Certified bond orders and spin correlations of a C₁₂H₁₂ non-Kekulé diradical with one square in the Hubbard model

The molecule is C₁₂H₁₂, with the SMILES [CH2]C=C(C=C)C1=CC(C([CH2])=C)=C1. Its 12 carbons, numbered in that order, have one π orbital each, and the 12 bonds are 1–2–3–4–5, 6–7–8–9–10, 3–6, 6–12, 8–12 and 9–11. The Hamiltonian is H = −t Σ hᵢⱼ + U Σ nᵢ↑nᵢ↓, where hᵢⱼ = Σσ (c†ᵢσ cⱼσ + h.c.) hops along a bond. Here t = 1 and U = 2, so energies are in units of t.

Consider the lowest state of this finite lattice model with 12 π electrons and total spin S = Sᶻ = 0, or the equal mixture if there are several. We bound its expectation values of 11 local operators X, such as h₁₂, n₁₀↑n₁₀↓ and S₁·S₂. A bond's order is ⟨hᵢⱼ⟩/2.

Bounds are rounded outwards (lower ones down, upper ones up). Ratios and percentages come from the printed numbers.

The Hückel levels are ±2.378, ±1.853, ±1.341, ±1, ±0.339 and 0 (twice), so 12 free electrons leave an open shell, with two in the two orbitals at 0. A Lanczos vector of spin 0 over 853,776 determinants shows that the lowest singlet has ⟨H⟩ ≤ −9.2926, against −8.6291 for the best determinant found, a correlation energy of 0.6635. So that singlet's ⟨X⟩ lies between the least and greatest values over all moments that obey its ceiling on ⟨H⟩, make ⟨A†B⟩ a positive semidefinite matrix, and have ⟨A†Z⟩ = 0 for Z = Σnᵢ − 12 and the total Sᶻ and S⁺. They are also invariant under spin rotations, particle–hole conjugation and the eight permutations of the atoms that preserve H. A and B run over 1, cᵢσ, nᵢ, nᵢ↑nᵢ↓, cᵢ↑cᵢ↓ and the spins Sᵢ and the families below, together with adjoints, spin-rotated images and i ↔ j.

level | added | moments | ⟨H⟩ ≥ | room under the ceiling | room/correlation energy | seconds for all X
1 | nᵢ↓cᵢ↑ on the 12 atoms | 202 | −10.0040 | 0.7114 | 107% | 2.0
2 | Sᶻᵢcⱼ↑ + S⁻ᵢcⱼ↓ on the 12 bonds; Sᶻᵢcₖ↑ + S⁻ᵢcₖ↓ on the 14 pairs i, k two bonds apart | 603 | −9.4131 | 0.1205 | 18% | 7.1
3 | nᵢcⱼ↑ on the 12 bonds; c†c and cc on all 66 pairs (the D, Q and G conditions); c†ⱼ↓cᵢ↑cᵢ↓ on the 12 bonds | 1960 | −9.3494 | 0.0568 | 8.6% | 110
4 | stationarity conditions, ⟨[H, A†B]⟩ = 0, true of any eigenstate, for A and B of the form cᵢ↑ or nᵢ↓cᵢ↑ | 1960 | −9.3415 | 0.0489 | 7.4% | 100

Each end of each interval on ⟨X⟩ has its own verified certificate.

X | level 1 | level 2 | level 3 | level 4 | symmetry-averaged trial state
h₁₂ | [0.73, 1.96] | [1.27, 1.79] | [1.388, 1.743] | [1.510, 1.653] | 1.610
h₂₃ | [0.19, 1.38] | [0.59, 1.15] | [0.661, 1.049] | [0.774, 0.943] | 0.842
h₃₆ | [−0.13, 1.82] | [0.74, 1.54] | [0.912, 1.458] | [1.041, 1.341] | 1.240
h₆₇ | [0.14, 1.34] | [0.54, 1.06] | [0.611, 0.982] | [0.721, 0.880] | 0.792
h₇₈ | [0.23, 1.37] | [0.71, 1.19] | [0.807, 1.134] | [0.909, 1.056] | 1.000
h₁₂ − h₆₇ | [−0.33, 1.58] | [0.34, 1.14] | [0.495, 1.049] | [0.661, 0.908] | 0.818
n₉↑n₉↓ | [0.04, 0.40] | [0.120, 0.254] | [0.1387, 0.2305] | [0.1774, 0.1986] | 0.1862
n₁₀↑n₁₀↓ | [0.00, 0.27] | [0.054, 0.157] | [0.0680, 0.1382] | [0.0928, 0.1151] | 0.1024
S₁·S₂ | [−0.69, 0.69] | [−0.53, −0.30] | [−0.498, −0.351] | [−0.452, −0.395] | −0.433
S₈·S₉ | [−0.67, 0.67] | [−0.28, 0.04] | [−0.219, −0.014] | [−0.180, −0.033] | −0.103
S₁₀·S₁₁ | [−0.74, 0.74] | [−0.16, 0.20] | [0.001, 0.186] | [0.019, 0.165] | 0.156

Level 2 proves that bond 1–2 has a higher order than 6–7. Level 3 proves that the spins on atoms 10 and 11 are ferromagnetically correlated. Subtracting level 4's intervals of h₁₂ and h₆₇ would give [0.630, 0.932], 1.22 times as wide as bounding the difference itself. Stationarity narrows the intervals by 21% for S₁₀·S₁₁ up to 77% for n₉↑n₉↓.

A worse trial state raises the ceiling. At level 3 the interval for h₆₇ then grows like this:

ceiling raised by | room | interval | width/√room
0 | 0.0568 | [0.611, 0.982] | 1.6
0.06 | 0.1168 | [0.523, 1.051] | 1.5
0.2 | 0.2568 | [0.378, 1.152] | 1.5
0.9 | 0.9568 | [−0.050, 1.358] | 1.4

From the first row to the third, the width goes as the room to the power 0.49, near the ½ expected if the least energy at fixed ⟨X⟩ is quadratic in ⟨X⟩.